A one-dimensional cluster A₃BC with contact forces

The real line holds three bosons A of mass 5, one particle B of mass 2 and one particle C of mass 5. H = Σpᵢ²/2mᵢ + Σgᵢⱼδ(xᵢ − xⱼ) over ten pairs (ħ = 1), where g(AA) = −1, g(AB) = −2, g(AC) = −4 and g(BC) = −4. Is A₃BC stable, and where is the bottom E of its spectrum?

Decimal bounds, including those on the margin of stability, are rounded outwards (lower ones down, upper ones up). Percentages come from the printed bounds.

A pair of reduced mass μ has the cusp exp(−κ|x|), with κ = −μg: κ(AA) = 1 × 5/2 = 5/2, κ(AB) = 2 × 10/7 = 20/7, κ(AC) = 4 × 5/2 = 10 and κ(BC) = 4 × 10/7 = 40/7. So A₂ is bound at −½ × 5/2 × 1 = −5/4, AB is bound at −½ × 20/7 × 2 = −20/7, AC is bound at −½ × 10 × 4 = −20 and BC is bound at −½ × 40/7 × 4 = −80/7.

Hall–Post: the internal kinetic energy is the sum of the pairs' relative ones with weights (mᵢ + mⱼ)/22, and each weight divides that pair's energy. That gives E ≥ −3 × (5/4)/(5/11) − 3 × (20/7)/(7/22) − 3 × 20/(5/11) − (80/7)/(7/22) = −5687/28 ≥ −203.1072.

Barta: E is at least the least Hψ/ψ of any positive ψ. The product ψ of the ten cusps cancels every δ, and decays in each gap at the rate a = Σκ of the pairs spanning it. With vᵢ = −∂ᵢ ln ψ/mᵢ, the ten orderings up to reflection have
ordering | a | v | Hψ/ψ = −Σ½mv² | probability, rounded to sum to 1
AAABC | 125/7, 215/7, 270/7, 250/7 | −25/7, −18/7, −11/7, 10/7, 50/7 | −9025/49 | 0.0444
AAACB | 125/7, 215/7, 270/7, 100/7 | −25/7, −18/7, −11/7, 34/7, 50/7 | −8065/49 | 0.1110
AABAC | 125/7, 215/7, 235/7, 250/7 | −25/7, −18/7, −10/7, −3/7, 50/7 | −8745/49 | 0.0510
AABCA | 125/7, 215/7, 235/7, 125/7 | −25/7, −18/7, −10/7, 22/7, 25/7 | −5245/49 | 0.1020
AACAB | 125/7, 215/7, 185/7, 100/7 | −25/7, −18/7, 6/7, 17/7, 50/7 | −5685/49 | 0.1619
AACBA | 125/7, 215/7, 185/7, 125/7 | −25/7, −18/7, 6/7, 30/7, 25/7 | −4925/49 | 0.1296
ABAAC | 125/7, 185/7, 235/7, 250/7 | −25/7, −30/7, −10/7, −3/7, 50/7 | −8985/49 | 0.0593
ABACA | 125/7, 185/7, 235/7, 125/7 | −25/7, −30/7, −10/7, 22/7, 25/7 | −5485/49 | 0.1185
ACAAB | 125/7, 235/7, 185/7, 100/7 | −25/7, −22/7, 10/7, 17/7, 50/7 | −6245/49 | 0.1482
BAAAC | 100/7, 185/7, 235/7, 250/7 | −50/7, −17/7, −10/7, −3/7, 50/7 | −9745/49 | 0.0741
The least value, in BAAAC, proves E ≥ −9745/49 ≥ −198.8776. The probabilities go as 1/Πa, and averaging with their unrounded values gives E ≤ −136.0362.

The v need not be a gradient. Squaring ∂ᵢ + mᵢvᵢ proves E ≥ −max Σ½mv² whenever the separation speeds of two neighbours, before and after their exchange, add up to at least −2g: 2 for AA, 4 for AB, 8 for AC and 8 for BC. The optimum rounds to this, with v reversed and negated in mirror images.
ordering | v | Σ½mv²
AAABC | −3.23, −2.23, −1.23, 1.24, 6.2 | 139.93435
AAACB | −3.33, −2.33, −1.33, 4.13, 7.17 | 139.7679
AABAC | −3.47, −2.47, −1.22, 0.31, 6.1 | 140.10815
AABCA | −3.92, −2.92, −1.7, 2.66, 4.87 | 139.60325
AACAB | −3.94, −2.94, 0.73, 3.27, 7.18 | 140.0349
AACBA | −4.1, −3.1, 0.84, 4.48, 4.57 | 140.09665
ABAAC | −3.71, −3.66, −0.91, 0.09, 6 | 139.89635
ABACA | −4.2, −4.22, −1.44, 2.62, 4.71 | 139.71365
ACAAB | −4.54, −2.61, 1.72, 2.72, 6.74 | 139.87885
BAAAC | −6.11, −2.16, −1.16, −0.16, 5.91 | 139.74435
In AACAB, for instance, AA has 2 × 1 = 2, AC has 3.67 + 4.33 = 8 with ACAAB, CA has 2.54 + 5.46 = 8 with AAACB and AB has 3.91 + 0.09 = 4 with AACBA. Hence E ≥ −140.10815.

For an upper bound, let the rate in a gap depend freely on the two groups that it separates: a = 19.9 for A–A₂BC, 13.9 for B–A₃C, 32.3 for C–A₃B, 32.1 for A₂–ABC, 27.9 for AB–A₂C, 34.1 for AC–A₂B and 36.3 for BC–A₃.
ordering | probability | v | Σ½mv² | contacts Σga
AAABC | 0.0525 | −3.98, −2.44, −0.84, 2, 6.46 | 164.6 | −19.9 − 32.1 − 72.6 − 129.2 = −253.8
AAACB | 0.1219 | −3.98, −2.44, −0.84, 4.48, 6.95 | 154.7 | −19.9 − 32.1 − 145.2 − 55.6 = −252.8
AABAC | 0.0558 | −3.98, −2.44, −1, 0.36, 6.46 | 160.1 | −19.9 − 64.2 − 68.2 − 129.2 = −281.5
AABCA | 0.0906 | −3.98, −2.44, −1, 2.84, 3.98 | 115.3 | −19.9 − 64.2 − 136.4 − 79.6 = −300.1
AACAB | 0.1586 | −3.98, −2.44, 0.84, 2.8, 6.95 | 124.2 | −19.9 − 128.4 − 111.6 − 27.8 = −287.7
AACBA | 0.1108 | −3.98, −2.44, 0.84, 4, 3.98 | 111.9 | −19.9 − 128.4 − 111.6 − 39.8 = −299.7
ABAAC | 0.0642 | −3.98, −4, −1.24, 0.36, 6.46 | 164.1 | −39.8 − 55.8 − 34.1 − 129.2 = −258.9
ABACA | 0.1043 | −3.98, −4, −1.24, 2.84, 3.98 | 119.2 | −39.8 − 55.8 − 136.4 − 79.6 = −311.6
ACAAB | 0.1493 | −3.98, −2.84, 1.24, 2.8, 6.95 | 131.5 | −79.6 − 136.4 − 27.9 − 27.8 = −271.7
BAAAC | 0.0920 | −6.95, −2.8, −1.24, 0.36, 6.46 | 176.4 | −27.8 − 27.9 − 34.1 − 129.2 = −219
The unrounded entries give E ≤ −137.9140, and sums of 3, 8 and 24 such functions, with identical particles told apart and then symmetrized, give −138.3528, −138.5255 and −138.6284 (3.6 s).

Against E ≤ −138.6284, relative gaps are 47% for Hall–Post, 43% for Barta and 0.90% for the unrounded v, whose bound is −139.8753 (30 ms). Uncertified, the optimum's multipliers (and the trial state) give probability 0.150 (0.156) to AACAB, 0.144 (0.148) to ACAAB and 0.132 (0.126) to AAACB, the trial state's three likeliest orderings, while ⟨δ⟩ is 9.32 (9.65) for AA, 8.06 (8.10) for AB, 13.69 (13.44) for AC and 9.77 (9.64) for BC.

The same bound on the fragments gives thresholds of at least −88.3334 for B + A₃C, at least −84.9088 for A + A₂BC, at least −52.0499 for AB + A₂C, at least −43.6047 for A₂ + ABC, at least −29.4060 for AC + A₂B, at least −20.8040 for C + A₃B and −115/7 for BC + A₃. So A₃BC is stable, by at least 50.2950, or about 36% of |E|.